A Delsarte–Yudin test of the axes through an extended cyclic code of length 9 and dimension 6 over GF(3) as a ground state of 1/r⁴ on ℝP¹⁷

N = 729 undirected axes in ℝ¹⁸ act as classical particles. Two at an angle θ have the distance r = sin θ. The energy E sums 1/r⁴ over all 265356 pairs, and E₀ is its minimum. The candidate is the axes through the sequences of length 8 over GF(3) that obey the linear recurrence with characteristic polynomial z⁶ + 2z⁵ + 2z⁴ + 2z² + z + 1, each followed by its sum, with each symbol replaced by a vertex of an equilateral triangle centred at 0 and the whole vector normalized.

Bounds are rounded outwards (lower ones down, upper ones up). Unlike other decimals, differences from a bound (also as percentages) use its printed value.

Words that differ in w places have the inner product 1 − (1/6)w. The code is linear, and listing it gives each word's partners as 24 at w = 3, 108 at w = 4, 108 at w = 5, 192 at w = 6, 216 at w = 7, 54 at w = 8, 26 at w = 9. For axes these inner products are squared.

With t = cos²θ, a pair has f(t) = 1/(1 − t)². The zonal polynomials of ℝP¹⁷ are P₁ = (18t − 1)/17, P₂ = (440t² − 120t + 3)/323, P₃ = (4576t³ − 2640t² + 330t − 5)/2261, … Decimals are calculated from unrounded values, and then rounded.
t | partners n | f | P₁ | P₂ | P₃
0 | 192 | 1 | −1/17 | 3/323 | −5/2261
1/36 | 324 | 1296/1225 | −1/34 | 1/52326 | 232/235467
1/9 | 162 | 81/64 | 1/17 | −397/26163 | 3901/1648269
1/4 | 50 | 16/9 | 7/34 | 1/646 | −16/2261
So E/N = ½ Σ n f = 414.349. The candidate's structure factors S_k = 1 + Σ n P_k are S₁ = 0, S₂ = 132/323, S₃ = 6269/6783, so it's a 1-design. Any configuration's S_k are sums of squares, and for h = Σ c_k P_k,
2E/N = 729c₀ − h(1) + Σ n (f − h) + Σ_(k≥1) c_k S_k.
A bound needs h ≤ f and c₁, c₂, … ≥ 0.

Interpolating f at its own 0, 1/36, 1/36, 1/9, 1/9, 1/4, 1/4 gives Newton coefficients 1, 2556/1225, 138672/42875, 853659/171500, 7.10616, 11.8553, 813807/42875, and h = 1.1485 + 3.26103 P₁ + 6.29915 P₂ + 9.12305 P₃ + 9.249 P₄ + 5.71272 P₅ + 1.59873 P₆. It proves E₀/N ≥ 400.43, and misses the candidate by (c₂S₂ + c₃S₃ + c₄S₄ + c₅S₅ + c₆S₆)/2 ≈ 13.9.

In an ideal 2-design, the 728 partners would have Σt = 79/2, Σt² = 203/40. Radau quadrature puts them at 0 and the root of 1580t − 203, that is at 0, 0.1285, with weights 420.56, 307.44. Let h touch f nearby. The divided differences of f at 0, 1/7, 1/7 are
order 0: 1, 49/36, 49/36
order 1: 91/36, 343/108
order 2: 245/54
Newton's products expand as
t = 1/18 + (17/18) P₁
t(t − 1/7) = 1/2520 + (85/693) P₁ + (323/440) P₂
So h = 4441/3888 + (62951/21384) P₁ + (15827/4752) P₂. The slack f − h = (49/108)t(t − 1/7)²(13 − 10t)/(1 − t)² is nonnegative on [0, 1). Hence E₀/N ≥ (729c₀ − h(1))/2 = (729 × 4441/3888 − 89/12)/2, and
412.63 ≤ E₀/N ≤ 414.35.

These bounds differ by 1.72, which is 46% of the 3.78 saved over random positions. Of the slack, 21.2% comes from t = 1/36, 3.6% from t = 1/9, 35.5% from t = 1/4 and 39.7% from S₂.

Lower degrees give 406.9 (degree 1, contacts at 0.054).